Density-matrix conditions for 1,3,5-trimethylenebenzene in the Hubbard model

The molecule is C₉H₉, with the SMILES [CH2]c1cc([CH2])cc([CH2])c1. Its nine carbons, numbered in that order, have one π orbital each, and the nine bonds are 1–2–3–4–5, 6–7–8, 2–9, 4–6 and 7–9. The Hamiltonian is H = −t Σ hᵢⱼ + U Σ nᵢ↑nᵢ↓, where hᵢⱼ = Σσ (c†ᵢσ cⱼσ + h.c.) hops along a bond. Here t = 1 and U = 2, so energies are in units of t.

We bound E₀, the lowest energy of this finite lattice model with nine π electrons and any spin, by minimizing ⟨H⟩ under conditions that every two-electron density matrix obeys. The dual solutions are verified in interval arithmetic.

Bounds are rounded outwards (lower ones down, upper ones up, after a tiny safety margin that can shift even round values). Gaps, gains and their percentages come from the printed numbers.

The Hückel levels are ±2.236, ±1.414 (twice) and 0 (three times), so nine free electrons leave an open shell, with three in the three orbitals at 0. The best determinant found, with Sᶻ = 3/2, gives E₀ ≤ −6.616 and a Lanczos vector of spin 3/2 over 15,876 determinants gives E₀ ≤ −6.946, a correlation energy of 0.330.

Averaged over spin rotations and the six permutations of the atoms that preserve H, the one- and two-electron density matrices have 336 distinct entries, which fix ⟨H⟩ and are tied by ⟨Σnᵢ⟩ = 9 and ⟨c†c(Σnᵢ − 9)⟩ = 0. Condition D asks for ⟨A†A⟩ ≥ 0 for every combination A of products cc, which gives blocks of 45 singlet and 36 triplet pairs. Alone, it lets all 36 electron pairs take the ground state of two electrons with the one-body terms divided by 8. That energy is at least −0.5104 for a singlet and −0.4563 for a triplet, so E₀ ≥ 36×(−0.5104) = −18.3744. This puts 7.67 electrons in one orbital.

Q does the same for c†c†, and G for c†c less a constant, with 81 charge and 81 spin operators. T1 and T2 ask for ⟨A†A + AA†⟩ ≥ 0 with A made of ccc or of c†cc, in which three-electron terms cancel; T2 has 729 spin-½ and 324 spin-3/2 operators. Symmetry splits the blocks further.

conditions | largest block | seconds | E₀ ≥ | gap/correlation energy
DQ | 27 | 0.5 | −7.964 | 308%
DG | 45 | 1.4 | −7.195 | 75%
DQG | 45 | 1.5 | −7.160 | 65%
DQG + T1 | 124 | 5.4 | −7.035 | 27%
DQG + T2 terms within a bond | 45 | 1.5 | −7.160 | 65%
DQG + T2 terms on any two atoms | 123 | 2.6 | −7.095 | 45%
DQG + T1 + T2 | 378 | 80 | −7.008 | 19%
DQG at Sᶻ = ½, without the spin average | 89 | 15 | −7.137 | 58%

The optima found violate the missing conditions by these lowest eigenvalues, for A with a unit vector of coefficients over distinct products of spin orbitals.

optimum | Q (singlet, triplet) | G (charge, spin) | T1 (spin ½, 3/2) | T2 (spin ½, 3/2)
D | −3.1, −3.1 | −6.7, −27 | −3.4, −3.4 | −27, −27
DQ | imposed | −0.24, −0.20 | −0.10, −0.042 | −0.29, −0.24
DG | −0.038, −0.012 | imposed | −0.043, −0.025 | −0.060, −0.034
DQG | imposed | imposed | −0.023, −0.019 | −0.032, −0.028
DQG + T1 | imposed | imposed | imposed | −0.0090, −0.0087

A most violated T2 operator at the DQG optimum has 1%, 35% and 64% of its weight on one, two and three atoms. Of the 0.152 that T1 and T2 gain together, T1 alone brings 82% and T2 within bonds 0%. Taking one block out of DQG lowers its unrounded bound by 0.186 for G's spin block, 0.068 for G's charge block, 0.031 for D's singlets and 0.031 for Q's singlets, and by under 0.001 for D's triplets or Q's triplets. Some of the uncertified optimal moments compare with the symmetry-averaged trial state's as follows.

moment | DQ | DQG | all five | trial state
⟨n₁↑n₁↓⟩ | 0.057 | 0.085 | 0.092 | 0.096
⟨n₂↑n₂↓⟩ | 0.107 | 0.175 | 0.188 | 0.192
⟨n₃↑n₃↓⟩ | 0.076 | 0.128 | 0.142 | 0.152
⟨h₁₂⟩ | 1.149 | 1.113 | 1.108 | 1.109
⟨h₂₃⟩ | 0.993 | 1.025 | 1.036 | 1.043
⟨S₁·S₂⟩ | −0.513 | −0.267 | −0.233 | −0.222
⟨S₂·S₃⟩ | −0.354 | −0.187 | −0.184 | −0.178
natural occupation 4 | 1.000 | 1.000 | 1.000 | 1.000
natural occupation 5 | 1.000 | 1.000 | 1.000 | 1.000
natural occupation 6 | 1.000 | 1.000 | 0.999 | 1.000

As U varies, the first three rungs give these lower bounds.

U | best determinant | trial spin | E₀ ≤ | DQ | DG | DQG | last gap/correlation energy
−4 | −20.759 | 1/2 | −21.916 | −144.001 | −23.363 | −23.274 | 117%
1 | −8.308 | 3/2 | −8.401 | −8.808 | −8.485 | −8.471 | 75%
2 | −6.616 | 3/2 | −6.946 | −7.964 | −7.195 | −7.160 | 65%
4 | −4.145 | 3/2 | −4.827 | −6.818 | −5.354 | −5.285 | 67%
8 | −2.203 | 3/2 | −2.769 | −5.432 | −3.391 | −3.325 | 98%
16 | −1.119 | 3/2 | −1.443 | −3.960 | −1.903 | −1.873 | 133%